Do 2sσ and 3dσ cross in NeN¹⁶⁺?

An electron in ℝ³ has H = −½Δ − 10/r_A − 7/r_B in atomic units, with A and B fixed R apart. In ξ = (r_A+r_B)/R and η = (r_B−r_A)/R, the level 2sσ has axial angular momentum m = 0, one node in ξ and no node in η, and 3dσ has m = 0, no node in ξ and 2 nodes in η (the names are those of the united atom). Are their energies E(R) ever equal?

Bounds are rounded outwards (lower ones down, upper ones up). The column "apart by at least" and the percentage come from the printed bounds.

2sσ starts from charge 17's 2s as −289/8 + 1686R². At large R, 2sσ becomes A's n = 2 parabolic state with n₁ = 1, n₂ = 0, at −25/2. There it is about −25/2 − 7/R + 21/(10R²).
3dσ starts from charge 17's 3d as −289/18 − (1156/81)R². 1sσ, 2pσ and 3dσ never cross, so at large R they end at −50 (n = 1 on A), −49/2 (n = 1 on B) and −25/2 (n = 2 on A), 3dσ with parabolic numbers n₁ = 0, n₂ = 1. There it is about −25/2 − 7/R − 21/(10R²).
These series put 2sσ lower at small R and 3dσ lower at large R.

With E = −2p²/R², 2r_Ar_B(H−E) is the sum of X = −∂(ξ²−1)∂ + p²(ξ²−1) − 17Rξ on ξ > 1 and Y = −∂(1−η²)∂ + p²(1−η²) − 3Rη on |η| < 1. 2sσ pairs X's second eigenvalue α with Y's lowest β, and 3dσ the lowest with the third. As α + β grows with p and vanishes at the level, a level is above a trial energy exactly when its α + β > 0 there. On Laguerre and Legendre series, X and Y are diagonal plus a sum of squares. Dropping the squares beyond a cut gives exact floors under α and β, and zeroing the coefficients beyond it gives ceilings.
At R = 0.4 and p = 1.3, 2sσ has α ≤ −1.4 and β ≤ 0.8, so α + β ≤ −0.6; 3dσ has α ≥ −6.5 and β ≥ 6.8, so α + β ≥ 0.3. So 2sσ < −2(1.3/0.4)² < 3dσ.
At R = 0.6 and p = 1.95, 2sσ has α ≥ −1.2 and β ≥ 1.4, so α + β ≥ 0.2; 3dσ has α ≤ −8.2 and β ≤ 8.0, so α + β ≤ −0.2. So 3dσ < −2(1.95/0.6)² < 2sσ.
Hence they cross between 0.4 and 0.6. At 0.6, cuts at N Laguerre and L Legendre terms give:
N | L | 3dσ | 2sσ | apart by at least | time
3 | 4 | [−27.6, −21.8] | [−20.6, −20.4] | 1.2 | 5 ms
3 | 6 | [−22.22, −22.18] | [−20.43, −20.41] | 1.75 | 5 ms

Bisecting [0.4, 0.6], with cuts that enclose each level to 1/30 of their difference before rounding:
R | 2sσ | 3dσ | lower | N, L (each the larger of the two levels')
0.5 | [−21.51, −21.49] | [−21.03, −21.01] | 2sσ | 3, 6
0.55 | [−20.94, −20.92] | [−21.71, −21.68] | 3dσ | 3, 6
0.52 | [−21.260, −21.258] | [−21.300, −21.299] | 3dσ | 4, 7
0.51 | [−21.39, −21.37] | [−21.16, −21.15] | 2sσ | 4, 7
0.515 | [−21.318, −21.317] | [−21.231, −21.229] | 2sσ | 4, 7
0.518 | [−21.283, −21.282] | [−21.272, −21.271] | 2sσ | 4, 7
0.519 | [−21.271, −21.270] | [−21.286, −21.285] | 3dσ | 4, 7
A crossing lies in [0.518, 0.519], a range of 0.19%. The product RE falls as R grows, by the virial theorem, so the energy there is between 0.519×(−21.271)/0.518 ≥ −21.313 and 0.518×(−21.282)/0.519 ≤ −21.240, using long cuts for 2sσ's floor at 0.519 and its ceiling at 0.518.

There, uncertified, 2sσ has kinetic energy 15.2, ⟨ξ⟩ = 1.85 and ⟨η⟩ = 0.58 in its eigenfunctions of X and Y, and 3dσ has 28.5, 1.49 and −0.03, so the slopes differ by 13.3/0.518 ≈ 26. Both have m = 0, yet the non-crossing rule fails, because α is a further conserved quantity: about −1.20 for 2sσ and −7.47 for 3dσ.

Since RE falls, on a stretch [x, y] the difference 2sσ − 3dσ is at least (y × 2sσ's floor at y − x × 3dσ's ceiling at x)/y:
on [0.96, 1.2], (0.96×21.8 − 1.2×17.2)/1.2 ≥ 0.240;
on [0.78, 0.96], (0.78×22.6 − 0.96×18.1)/0.96 ≥ 0.262;
on [0.68, 0.78], (0.68×22.6 − 0.78×19.1)/0.78 ≥ 0.602;
on [0.617, 0.68], (0.617×22.3 − 0.68×19.8)/0.68 ≥ 0.433;
on [0.6, 0.617], (0.6×22.1 − 0.617×20.3)/0.617 ≥ 1.19.
That excludes a crossing from 0.6 to 1.2.